One proton and five neutrons in the 0d5/2 shell with a delta force: bounds on the lowest T = 2 level

One proton and five neutrons occupy one j = 5/2 orbit, a finite basis of 12 states, as in the simplest model of ²²F on a ¹⁶O core. In MeV,
H = −2 n₀ − 1.09 n₁ − 0.46 n₂ − 0.61 n₃ − 0.19 n₄ − 0.95 n₅,
where n_J counts the pairs of angular momentum J = 0, …, 5 (isospin 1 for even J, 0 for odd). The pair energies are those of an attractive contact force, scaled and rounded. Bound E, the lowest of the five levels with isospin T = 2 and any total spin I.

After allowing for any numerical error, bounds are rounded outwards (lower ones down, upper ones up), and the certificate's collected terms down. Gaps and percentages come from the printed numbers.

⟨H⟩ depends only on the mean n_J ≥ 0, so minimizing it under any conditions that every state obeys bounds E from below. There are 6·5/2 = 15 pairs, so E ≥ 15·(−2) = −30. Written as a sum over pairs, T² fixes Y = n₀ + n₂ + n₄ at T(T + 1)/2 + 3·6·4/8 = 12. These sum rules give −27.27, at n₀ = 12 and n₁ = 3.

The square of the rank-k multipole operator (k = 1, …, 5) can't be negative. Recoupled into pairs, it is G_k = 6 + 2 Σ R_k(J) n_J ≥ 0, with R_k(J) = −6(−1)^J{5/2 5/2 J; 5/2 5/2 k} (a 6j symbol). The isovector one (k ≥ 1) is G′_k = 18 + 2 (Σ_(J even) − 3 Σ_(J odd)) R_k(J) n_J ≥ 0. The SO(5) quasi-spin Casimir gives n₀ = [(6 − v)(12 − v)/4 + t(t + 1) − 6]/6 at seniority v and reduced isospin t. State counting allows (v, t) = (2, 1) and (2, 0), with n₀ = 1 and 2/3, so 2/3 ≤ n₀ ≤ 1.

Of these 12 inequalities the minimum violates six. Each step imposes the violated one that raises the bound most. Only the closest runners-up are named.
1. Imposing n₀ ≤ 1 gives E ≥ −10.33, at n₀ = 1, n₁ = 3 and n₂ = 11. In its place, G₅ (which was −14) would give −14.56, G₁ (which was −23) would give −15.99 and G₃ (which was −20) would give −17.44.
2. G₄ = 6 + (42 n₀ − 6 n₁ − 21 n₂ + 19 n₃ − 7 n₄ + n₅)/21 is −27/7 there. Imposing G₄ ≥ 0 gives E ≥ −8.78, at n₀ = 1, n₂ = 74/7, n₃ = 3 and n₄ = 3/7. In its place, G₁ (which was −16) would give −8.87 and G′₅ (which was −4.7) would give −10.18.
3. G₁ = 6 − (70 n₀ + 62 n₁ + 46 n₂ + 22 n₃ − 10 n₄ − 50 n₅)/35 is −11.7 there. Imposing G₁ ≥ 0 gives E ≥ −8.76, at n₀ = 1, n₁ = 2/7, n₂ = 46/7, n₄ = 31/7 and n₅ = 19/7. In its place, G₅ (which was −2.9) would give −8.78.
4. G₅ = 6 − (462 n₀ − 330 n₁ + 165 n₂ − 55 n₃ + 11 n₄ − n₅)/231 is −16/33 there. Imposing G₅ ≥ 0 gives E ≥ −8.69, at n₀ = 1, n₁ = 6/13, n₂ = 566/91, n₄ = 435/91 and n₅ = 33/13. In its place, G′₁ (which was −1.5) would give −8.71.
Now all 12 hold, and G₄ is no longer tight. For a certificate, subtract the conditions with rounded multipliers, collect terms, and give all 15 pairs the lowest coefficient:
H ≥ H − 1.279 (1 − n₀) − 0.1083 G₁ − 0.1451 G₅ − 0.8913 (Y − 12)
≥ 7.8962 − 1.1055 n₀ − 1.1055 n₁ − 1.1054 n₂ − 0.5765 n₃ − 1.1054 n₄ − 1.1054 n₅
≥ 7.8962 − 15·1.1055 ≥ −8.69.
Leaving out one group at a time, the linear program falls to −9.97 without seniority and to −8.78 without the odd-rank G_k, and can spare the G′_k or the even-rank G_k.

Trial states in this sector bound E from above. The best T = 2 vector in 6 determinants (8 ms), with n_J ≈ 1.00, 0.57, 3.75, 0.64, 7.25, 1.79, gives E ≤ −7.81. The best vector's excess of 0.88 MeV over −8.69 comes from the certificate's terms (multiplier times value in the unrounded state), led by 0.529·0.639 for n₃ (38%), 0.1451·1.95 for G₅ (32%) and 0.1083·2.29 for G₁ (28%). The other 2% is rounding and smaller terms.

For O of the form a†a†a† (T1) or a†a†a (T2), the three-body terms of O†O + OO† ≥ 0 cancel, which leaves 25 matrix conditions on the n_J, of size ≤ 6. Step 4 violates nine, above all T2 at rank 7/2 and isospin 1/2. That one implies −18 n₀ + 179 n₁ − 45 n₂ + 197 n₃ + 28 n₄ − 64 n₅ ≥ 0, where step 4 has −244, and this cut alone gives −8.44. With all 25, a minimum (uncertified) has n_J ≈ 1.00, 0.78, 5.03, 0.36, 5.97, 1.86.
conditions | E ≥ | gap | time
sum rules | −27.27 | 1075% | <1 ms
linear program | −8.69 | 49% | 1 ms
+ T1 | −8.31 | 28% | 20 ms
+ T2 | −8.29 | 27% | 50 ms
Gaps to the upper bound are shares of the 1.81 MeV spread of the pair energies. So −8.29 ≤ E ≤ −7.81 MeV, with the lower bound from the T2 row, whose own certificate isn't printed.

With one proton, other numbers of neutrons and the least isospin that each allows, the two lower bounds and the upper one are:
neutrons | levels | linear program | + T1, T2 | E ≤
3 | 13 | −5.32 | −5.20 | −4.64
4 | 11 | −7.56 | −7.44 | −6.91
5 | 5 | −8.69 | −8.29 | −7.81
6 | 1 | −10.18 | −10.18 | −10.00
The second difference E(4) + E(6) − 2E(5) is therefore between −2.00 and −0.33 MeV. So E(5) lies above the mean of its neighbours.